Certified correlations of the spin-(3/2, 1) Heisenberg chain with biquadratic exchange

Each cell n ∈ ℤ has spins aₙ and bₙ of lengths 3/2 and 1 (ħ = 1), and

H = Σₙ [aₙ·bₙ + bₙ·aₙ₊₁ + 0.1 [(aₙ·bₙ)² + (bₙ·aₙ₊₁)²]].

Bound the mean of O = aₙ·bₙ₊₁, averaged over n, in every ground state, and then other correlations.

Bounds are rounded outwards (lower ones down, upper ones up). Widths come from the printed bounds.

The spectrum of O runs from −2.5 to 1.5. A matrix-product state of bond dimension χ = 48 has energy at most U = −2.9728 per cell. A ground state of H is a trial state for H + tΣₙO, so if that operator's energy is at least L(t), then t⟨O⟩ ≥ L(t) − U.

For t = 0.25, that operator is the sum of the translates of

K = 0.18 a₁·b₁ + 0.82 a₂·b₂ + 0.26 b₁·a₂ + 0.74 b₂·a₃ + 0.02 (a₁·b₁)² + 0.08 (a₂·b₂)² + 0.04 (b₁·a₂)² + 0.06 (b₂·a₃)² + 0.25 a₁·b₂.

The lowest sectors of K begin at −2.976 for total spin 3/2, −3.351 for 5/2 and −2.921 for 7/2. So ⟨O⟩ ≥ (−3.351 + 2.9728)/0.25 ≥ −1.513.

For t = −0.25, take

K = 0.855 a₁·b₁ + 0.145 a₂·b₂ + b₁·a₂ + 0.14 (a₁·b₁)² − 0.04 (a₂·b₂)² + 0.1 (b₁·a₂)² − 0.25 a₁·b₂.

The lowest sectors of K begin at −2.864 for total spin 1, −2.861 for 2 and −2.862 for 3. So ⟨O⟩ ≤ (−2.864 + 2.9728)/(−0.25) ≤ −0.435.

Averaged over translations, any state's density matrix on the consecutive sites a₁, b₁, a₂, b₂, a₃, b₃ (written a₁…b₃) has equal marginals on its first and last four spins. Minimizing the energy over all such matrices, at round values of t picked with hindsight from the optimization below, gives:

t | L(t) | ⟨O⟩
−0.2 | −2.8224 | ≤ −0.752
−0.1 | −2.8829 | ≤ −0.899
−0.05 | −2.9372 | ≤ −0.712
0.1 | −3.1270 | ≥ −1.542
0.2 | −3.2680 | ≥ −1.476
0.5 | −3.743 | ≥ −1.541

With t optimized for each side, and shown rounded, the interval closes as follows. Each row rests on separate certificates, which are not printed. Widths are fractions of the operator's spectral range.

best cluster tried of each length, by L(0) | L(0) | best t (lower, upper) | ⟨O⟩ | width | time
a₁…b₂ | −3.069 | 0.956, −0.13853 | −2.238 to −0.675 | 39% | 0.1 s
a₁…a₃ | −3.018 | 0.2894, −0.1692 | −1.508 to −0.734 | 19% | 0.3 s
a₁…b₃ | −2.998 | 0.217, −0.1035 | −1.476 to −0.900 | 14% | 1 s

Without any U, a₁…b₃ allows −2.5 to 1.5; with U = −2.24999 (χ = 1), −2.204 to 1.236; with U = −2.927 (χ = 2), −1.625 to −0.543; with U = −2.9643 (χ = 4), −1.512 to −0.822.

The same method bounds other means. The last two columns, from the density matrix that gives L(0) and from the trial state, are uncertified.

operator | spectral range | proved on a₁…b₃ | width | at L(0) | trial state
aₙ·bₙ | 4 | −2.085 to −1.779 | 7.7% | −1.943 | −1.924
(aₙ·bₙ)² | 5.25 | 3.998 to 4.867 | 17% | 4.445 | 4.378
aₙ·aₙ₊₁ | 6 | 1.820 to 2.156 | 5.6% | 2.020 | 1.913
bₙ·bₙ₊₁ | 3 | 0.726 to 0.939 | 7.1% | 0.851 | 0.785
aₙ·bₙ₊₁ | 4 | −1.476 to −0.900 | 14% | −1.235 | −1.024
aₙ·aₙ₊₂ | 6 | 1.335 to 2.156 | 14% | 2.020 | 1.516
bₙ·bₙ₊₂ | 3 | 0.326 to 0.939 | 20% | 0.851 | 0.537

These averages over n have consequences. The spins aₙ and bₙ are entangled for at least some n, as −1.779 < −1.5, the limit for separable states.